Pair binding on a seven-site cluster with 16 bonds in the repulsive Hubbard model, over a range of U

The seven sites have one orbital each, and the 16 bonds are 1–2–…–7, 1–3, 1–6, 1–7, 2–6, 2–7, 3–5, 3–7, 4–6, 4–7 and 5–7. The Hamiltonian is H = −t Σ hᵢⱼ + U Σ nᵢ↑nᵢ↓, where hᵢⱼ = Σσ (c†ᵢσ cⱼσ + h.c.) hops along a bond. Here t = 1, so energies are in units of t.

E(N) is the lowest energy of this finite model with N electrons, and Δ = E(8) + E(6) − 2E(7) is negative when a pair binds. What is its sign throughout 0.5 ≤ U ≤ 2?

Lower bounds are rounded down, intervals where Δ's sign is proved are rounded inwards, and those that contain a change of sign outwards. Percentages come from the printed intervals.

The one-electron levels are −4.654, −1, 0, 1 (twice), 1.252 and 2.402, so seven free electrons leave an open shell, with one in the two orbitals at 1. Values on a grid prove nothing in between, but each E is a minimum of functions linear in U, and so is concave. It therefore lies above the chord through any two lower bounds, between their points, and below the straight line ⟨H(U)⟩ of any one trial state, whose slope is that state's number of doubly occupied sites. The lower bounds below come from verified Cholesky factorizations (the numbers of multiplets are 1225 for N = 6, 1225 for N = 7 and 1225 for N = 8; 5.1 s in all), and the lines from the lowest state at each point, rounded upwards.

U | E(6) ≥ | line above E(6) | E(7) ≥ | line above E(7) | E(8) ≥ | line above E(8)
0.5 | −10.6078 | −11.2847 + 1.3541U | −9.4239 | −10.2842 + 1.7209U | −8.2428 | −9.2823 + 2.0793U
0.6 | −10.4733 | −11.2742 + 1.3349U | −9.2528 | −10.2733 + 1.701U | −8.0359 | −9.271 + 2.0587U
0.8 | −10.2102 | −11.2472 + 1.2965U | −8.9166 | −10.2449 + 1.6605U | −7.6282 | −9.2424 + 2.0179U
1 | −9.9548 | −11.2124 + 1.2578U | −8.5887 | −10.2074 + 1.6189U | −7.2287 | −9.2062 + 1.9777U
1.2 | −9.7071 | −11.1696 + 1.2189U | −8.2692 | −10.1606 + 1.5763U | −6.8371 | −9.1624 + 1.9378U
1.4 | −9.4672 | −11.1189 + 1.1799U | −7.9583 | −10.1039 + 1.5327U | −6.4535 | −9.1111 + 1.8984U
1.5 | −9.3502 | −11.0905 + 1.1603U | −7.8061 | −10.0717 + 1.5105U | −6.2647 | −9.0828 + 1.8789U
1.6 | −9.2352 | −11.0601 + 1.1407U | −7.6562 | −10.0368 + 1.488U | −6.0778 | −9.0526 + 1.8594U
1.7 | −9.1221 | −11.0278 + 1.1211U | −7.5085 | −9.9993 + 1.4653U | −5.8928 | −9.0207 + 1.8401U
1.8 | −9.0110 | −10.9934 + 1.1014U | −7.3631 | −9.959 + 1.4423U | −5.7098 | −8.9871 + 1.8209U
2 | −8.7946 | −10.9188 + 1.0622U | −7.0794 | −9.8701 + 1.3955U | −5.3494 | −8.9148 + 1.7828U

The lines above E(7) from U = 1.8 and 2 meet at U ≈ 1.8996, at a height of −7.2192. The rival chord, under the mean of E(6) and E(8), is at −7.2168 there and clears both ends too, so Δ > 0 on that whole interval. The points were chosen one at a time, each near the middle of a long stretch that was still open. Using every interval's chords and the lines from its two ends, they decide this much:

point added | proved | share of the range left open
0.5 and 2 | Δ < 0 on (0.5, 0.508); Δ > 0 on (1.96, 2) | 97%
1 | Δ < 0 on (0.5, 0.526) and (0.946, 1.026); Δ > 0 on (1.943, 2) | 89%
1.5 | Δ < 0 on (0.5, 0.526), (0.946, 1.054) and (1.475, 1.517); Δ > 0 on (1.906, 2) | 82%
1.2 | Δ < 0 on (0.5, 0.526), (0.946, 1.28) and (1.453, 1.517); Δ > 0 on (1.906, 2) | 65%
0.8 | Δ < 0 on (0.5, 0.548), (0.728, 1.28) and (1.453, 1.517); Δ > 0 on (1.906, 2) | 49%
1.8 | Δ < 0 on (0.5, 0.548), (0.728, 1.28) and (1.453, 1.526); Δ > 0 on (1.749, 2) | 38%
1.6 | Δ < 0 on (0.5, 0.548), (0.728, 1.28) and (1.453, 1.602); Δ > 0 on (1.736, 2) | 32%
0.6 | Δ < 0 on (0.5, 1.28) and (1.453, 1.602); Δ > 0 on (1.736, 2) | 20%
1.4 | Δ < 0 on (0.5, 1.602); Δ > 0 on (1.736, 2) | 8.9%
1.7 | Δ < 0 on (0.5, 1.603); Δ > 0 on (1.667, 2) | 4.3%

Δ changes sign somewhere in 1.603 ≤ U ≤ 1.667. Repulsion alone thus binds a pair here: at U = 1, two copies of the cluster gain at least 0.0057 (in units of t) by holding 6 and 8 electrons instead of 7 each.